Ground-state phase diagram of the Ising model on the stuffed honeycomb lattice

The infinite stuffed honeycomb lattice consists of the integer points (x, y), of type A where x − y is divisible by 3 and B elsewhere, with metric R² = x² + xy + y². Each site has a spin σ = ±1, and H = Σ J σᵢσⱼ, counting each pair once, with couplings labelled by symmetry class.

class | R² | example | pairs per site
1 | 1 | (0,0) to (1,0), A–B | 2
1′ | 1 | (1,0) to (0,1), B–B | 1
2 | 3 | (2,0) to (0,1), B–B | 2
3′ | 4 | (−1,0) to (1,0), B–B | 1

Bound the ground-state energy per site, E₀, for all real J₁, J₁′, J₂ and J₃′.

With spatial averages C = ⟨σᵢσⱼ⟩, the energy per site is E = 2J₁C₁ + J₁′C₁′ + 2J₂C₂ + J₃′C₃′. An inequality that holds in every state of a small cluster can be averaged over all the cluster's symmetry images. That makes it a linear constraint on these moments in any configuration, periodic or not. Below, a, b, c, … are the values on a cluster's sites, in order, and brackets give the classes of their pairs.

On the straight row a (−1,0), b (0,0), c (1,0) [ab, bc in class 1; ac in 3′], ⟨(a−b+c)²⟩ = 3 − 4C₁ + 2C₃′ ≥ 1, as the sum is odd, so L₁ = 1 − 2C₁ + C₃′ ≥ 0.
On the triangle a (−1,0), b (0,0), c (0,1) [ab, bc in 1; ac in 2], (a−b+c)² ≥ 1 gives L₂ = 1 − 2C₁ + C₂ ≥ 0.
On (0,0), (1,0), (0,1) [ab, ac in 1; bc in 1′], (b+c−a)² ≥ 1 gives L₃ = 1 − 2C₁ + C₁′ ≥ 0.
On (1,0), (2,0), (0,1) [ab, ac in 1′; bc in 2], (b+c−a)² ≥ 1 gives L₄ = 1 − 2C₁′ + C₂ ≥ 0.
On (−1,0), (1,0), (0,1) [bc in 1′; ac in 2; ab in 3′], (a+b−c)² ≥ 1 gives L₅ = 1 − C₁′ − C₂ + C₃′ ≥ 0.
On (2,0), (0,1), (1,2) [all pairs in class 2], (a+b+c)² ≥ 1 gives L₆ = 1 + 3C₂ ≥ 0.
On the sites of L₅, (b+c−a)² ≥ 1 gives L₇ = 1 + C₁′ − C₂ − C₃′ ≥ 0.
On the sites of L₄, (a+b+c)² ≥ 1 gives L₈ = 1 + 2C₁′ + C₂ ≥ 0.
On the sites of L₁, (a+b+c)² ≥ 1 gives L₉ = 1 + 2C₁ + C₃′ ≥ 0.
On the sites of L₂, (a+b+c)² ≥ 1 gives L₁₀ = 1 + 2C₁ + C₂ ≥ 0.
On the sites of L₃, (a+b+c)² ≥ 1 gives L₁₁ = 1 + 2C₁ + C₁′ ≥ 0.
On a (1,0), b (2,0), c (0,1), d (2,1), e (0,2) [ab, ac, bd, ce in 1′; ad, ae, bc, de in 2; be, cd in 3′], ⟨(a−b−c+d+e)²⟩ = 5 − 8C₁′ + 8C₂ − 4C₃′ ≥ 1, so L₁₂ = 1 − 2C₁′ + 2C₂ − C₃′ ≥ 0.
On the centred hexagon a (1,0), b (2,0), c (0,1), d (1,1), e (2,1), f (0,2), g (1,2) [ad, bd, cd, de, df, dg in 1; ab, ac, be, cf, eg, fg in 1′; ae, af, bc, bg, cg, ef in 2; ag, bf, ce in 3′], ⟨(a+b+c−d+e+f+g)²⟩ = 7 − 12C₁ + 12C₁′ + 12C₂ + 6C₃′ ≥ 1, so L₁₃ = 1 − 2C₁ + 2C₁′ + 2C₂ + C₃′ ≥ 0.
On the sites of L₁₃, ⟨(a+b+c+d+e+f+g)²⟩ = 7 + 12C₁ + 12C₁′ + 12C₂ + 6C₃′ ≥ 1, so L₁₄ = 1 + 2C₁ + 2C₁′ + 2C₂ + C₃′ ≥ 0.
On the sites of L₁₃, ⟨(a+b+c−3d+e+f+g)²⟩ = 15 − 36C₁ + 12C₁′ + 12C₂ + 6C₃′ ≥ 1, so L₁₅ = 7 − 18C₁ + 6C₁′ + 6C₂ + 3C₃′ ≥ 0.
On the sites of L₁₃, ⟨(a+b+c+3d+e+f+g)²⟩ = 15 + 36C₁ + 12C₁′ + 12C₂ + 6C₃′ ≥ 1, so L₁₆ = 7 + 18C₁ + 6C₁′ + 6C₂ + 3C₃′ ≥ 0.

These enclose a polytope with 13 vertices. As E is linear, its least value at a vertex bounds E₀ from below.

vertex | k with Lₖ = 0 | C₁ | C₁′ | C₂ | C₃′ | E
I | 1, 2, 3, 4, 5, 7, 12 | 1 | 1 | 1 | 1 | 2J₁ + J₁′ + 2J₂ + J₃′
II | 1, 3, 5, 7, 8, 9, 11, 13, 14 | 0 | −1 | 1 | −1 | 2J₂ − J₁′ − J₃′
III | 4, 5, 7, 9, 10, 11, 12 | −1 | 1 | 1 | 1 | J₁′ + 2J₂ + J₃′ − 2J₁
IV | 2, 3, 6, 7, 8, 12, 13, 15 | 1/3 | −1/3 | −1/3 | 1 | (2J₁ − J₁′ − 2J₂ + 3J₃′)/3
V | 1, 4, 5, 6, 9, 13, 14 | 0 | 1/3 | −1/3 | −1 | (J₁′ − 2J₂ − 3J₃′)/3
VI | 6, 7, 8, 10, 11, 12, 14, 16 | −1/3 | −1/3 | −1/3 | 1 | (3J₃′ − 2J₁ − J₁′ − 2J₂)/3
VII | 1, 2, 3, 15 | 2/3 | 1/3 | 1/3 | 1/3 | (4J₁ + J₁′ + 2J₂ + J₃′)/3
VIII | 1, 3, 13, 15 | 1/3 | −1/3 | 1/3 | −1/3 | (2J₁ − J₁′ + 2J₂ − J₃′)/3
IX | 9, 11, 14, 16 | −1/3 | −1/3 | 1/3 | −1/3 | (2J₂ − 2J₁ − J₁′ − J₃′)/3
X | 9, 10, 11, 16 | −2/3 | 1/3 | 1/3 | 1/3 | (J₁′ + 2J₂ + J₃′ − 4J₁)/3
XI | 1, 2, 4, 6, 12, 13, 15 | 1/3 | 1/3 | −1/3 | −1/3 | (2J₁ + J₁′ − 2J₂ − J₃′)/3
XII | 6, 8, 13, 14 | 0 | −1/3 | −1/3 | 1/3 | (J₃′ − J₁′ − 2J₂)/3
XIII | 4, 6, 9, 10, 12, 14, 16 | −1/3 | 1/3 | −1/3 | −1/3 | (J₁′ − 2J₁ − 2J₂ − J₃′)/3

Periodic structures realize these:
I: σ = +1 everywhere.
II: σ = +1 only where x − y ≡ 1 mod 3 (3-site cell).
III: σ = +1 on type A and σ = −1 on type B.
IV: σ = −1 only where x − y ≡ 0, 1, 5 mod 6 (6-site cell).
V: σ = −1 only where x − y ≡ 0, 4, 5 mod 6 (6-site cell).
VI: σ = −1 only where x + y ≡ 0 mod 2 (6-site cell).
VII: σ = +1 only at (0,1), with periods (3,0), (0,3) (9-site √3×√3 cell).
VIII: σ = +1 only at (1,0), (0,2), with periods (3,0), (0,3) (9-site √3×√3 cell).
IX: σ = +1 only at (1,0), (2,0), (0,1), (1,2), with periods (3,0), (0,3) (9-site √3×√3 cell).
X: σ = +1 only at (0,0), (0,1), (1,1), (2,2), with periods (3,0), (0,3) (9-site √3×√3 cell).
XI: σ = −1 only where y ≡ 0, 1 mod 4 (12-site cell).
XII: σ = −1 only where 4x − y ≡ 0, 1, 2, 4, 11 mod 12 (12-site cell).
XIII: σ = −1 only where 4x − y ≡ 0, 1, 2, 3, 5, 10 mod 12 (12-site cell).

As all 13 are realized, the bound is always exact. A realized vertex is a ground state wherever no adjacent vertex (in brackets) is lower, for example:
XI: 2J₁ + J₁′ + 4J₂ + 2J₃′ ≥ 0 (I), 2J₃′ ≥ J₁′ (IV), J₁ + J₃′ ≤ 0 (V), J₁ + 2J₂ + J₃′ ≥ 0 (VII), 2J₂ ≥ J₁′ (VIII), J₁ ≤ 0 (XIII).
XII: 4J₂ ≥ J₁′ + 2J₃′ (II), J₁ + J₃′ ≥ 0 (IV), J₁′ ≥ 2J₃′ (V), J₃′ ≥ J₁ (VI).
XIII: J₁′ + 4J₂ + 2J₃′ ≥ 2J₁ (III), J₁ ≥ J₃′ (V), 2J₃′ ≥ J₁′ (VI), 2J₂ ≥ J₁′ (IX), 2J₂ + J₃′ ≥ J₁ (X), J₁ ≥ 0 (XI).

The last table starts from the box in which each moment has its own range, and admits the Lₖ by cluster size. It counts the region's vertices and those that a structure realizes. The searches whose results were kept took 0.5 s.

inequalities | vertices | realized | relative volume
none | 16 | 2 | 15.2
up to 3 sites | 13 | 8 | 1.31
up to 5 sites | 11 | 8 | 1.13
up to 7 sites | 13 | 13 | 1.00